Stark shift of methyl carbamate at 150 kV/cm

Treat methyl carbamate (SMILES COC(N)=O), with the dihedral O–C–O–C near 0°, as a rigid rotor with principal axes a, b and c, ignoring nuclear spin and any torsion or inversion (whose tunnelling can average away a component of a real dipole). Its calculated dipole (B3LYP/def2-SVPD) is 0.36 D along the a axis and 2.49 D along the b axis. With no angular momentum about the field, a state is a function of the field's direction n = (x, y, z) in the frame (a, b, c). In GHz, with its rounded rotational constants, a coupling of 0.5034 per D·kV/cm and L = −i n×∇ on the unit sphere,

H = 10.7 L_x² + 4.37 L_y² + 3.17 L_z² − 27x − 188y.

Bound its lowest eigenvalue E, and how well 150 kV/cm orients the dipole. All claims are about this model, not about experiment.

Bounds, including derived ones and any figure marked "at least", are rounded outwards (lower ones down, upper ones up), and the field term's minimum is rounded down. Gaps and percentages come from the printed bounds.

The field term alone gives E ≥ −189.929. To use the kinetic energy, take Barta's bound E ≥ min Hψ/ψ with ψ = exp(k·n). The linear part of this local energy is (7.54k_x − 27)x + (13.87k_y − 188)y, when k_z = 0, and the rest is −10.7(n×k)_x² − 4.37(n×k)_y² − 3.17(n×k)_z². Cancelling the linear part, with k ≈ (3.58, 13.6, 0), proves E ≥ −2022, worse than before. The better choice k = (0.5, 2.8, 0) has

Hψ/ψ ≈ −23.23x − 149.164y − 24.853x² + 8.876xy − 0.793y² − 84.981z².

Add 84.99(x² + y² + z² − 1), which is zero, and complete the squares:

60.14(x + 0.0738y − 0.1931)² + 83.87(y − 0.879)² + 0.0095z² − 152.04.

Done in exact fractions, this gives E ≥ −152.05.

From above, k = (0.6, 3.7, 0) has |⟨n⟩| = coth 2|k| − 1/(2|k|) = 0.866608, with |k| = 3.74833, and energy (0.866608/3.74833)(3.77·0.6² + 6.935·3.7² − 27·0.6 − 188·3.7). Hence E ≤ −142.3.

For a convergent ladder, keep the spherical harmonics up to J, and within the rest replace the field term by its minimum, about −189.929. That lowers H and leaves only shell J + 1 coupled; higher shells lie above 3.17(J + 2)(J + 3) − 189.929. At J = 0 the coupled levels solve E = −27²/[3(−182.4 − E)] − 188²/[3(−176.1 − E)], the rest of shell 1 lies at −174.9, and the bound is the least of all these.

J | lower | Ritz (upper) | gap/|E| | time
0 | −229 | 0 | 159% | 5 ms
1 | −210 | −103 | 74% | 6 ms
2 | −188 | −132 | 39% | 5 ms
3 | −164 | −141 | 16% | 6 ms
4 | −146.0 | −143.1 | 2.0% | 7 ms
5 | −143.77 | −143.58 | 0.13% | 9 ms
6 | −143.653 | −143.640 | 0.0091% | 10 ms
7 | −143.64573 | −143.64505 | 0.00047% | 10 ms
8 | −143.64542 | −143.64538 | 2.8×10⁻⁵% | 20 ms
9 | −143.64541 | −143.64540 | 7.0×10⁻⁶% | 20 ms

So the exponentials miss E by 5.9% from below and 0.94% from above, and the ladder passes them at J = 4 and J = 4. Second-order perturbation theory, −(27²/7.54 + 188²/13.87)/3 = −882, is too low by at least 730. Harmonic libration about the field, with quanta 34.70 and 63.37, gives half their sum less 189.929, or −140.9, too high by at least 2.7. Taken alone, the dipole along a gives [−14.705, −14.704] and the dipole along b gives [−141.78, −141.77]; their sum is too low by at least 12.

E is concave in the field, and its slope against the relative field is −√(27² + 188²)⟨cos⟩, for the angle between dipole and field. At 148.5 and 151.5 kV/cm it is at least −141.9926 and −145.2995, against at most −143.6454 midway. So (−141.9926 + 143.6454)/0.01 ≤ √(27² + 188²)⟨cos⟩ ≤ (−143.6454 + 145.2995)/0.01, and for methyl carbamate ⟨cos⟩ lies in [0.87022, 0.87091]. The last Ritz state has ⟨n⟩ = (0.138, 0.86, 0), uncertified, for a dipole along (0.142, 0.99, 0). The next eigenvalue of this H, 7.54 above E without a field, lies in [−109.0784, −109.0783] by the last row's matrices, which is 34.5670 to 34.5672 above it.

Gaps and ratios use the printed bounds unless stated. Intermediate decimals and uncertified values are each rounded from full precision. The comparisons with E use the table's best bounds, which are tighter than the worked exponentials'.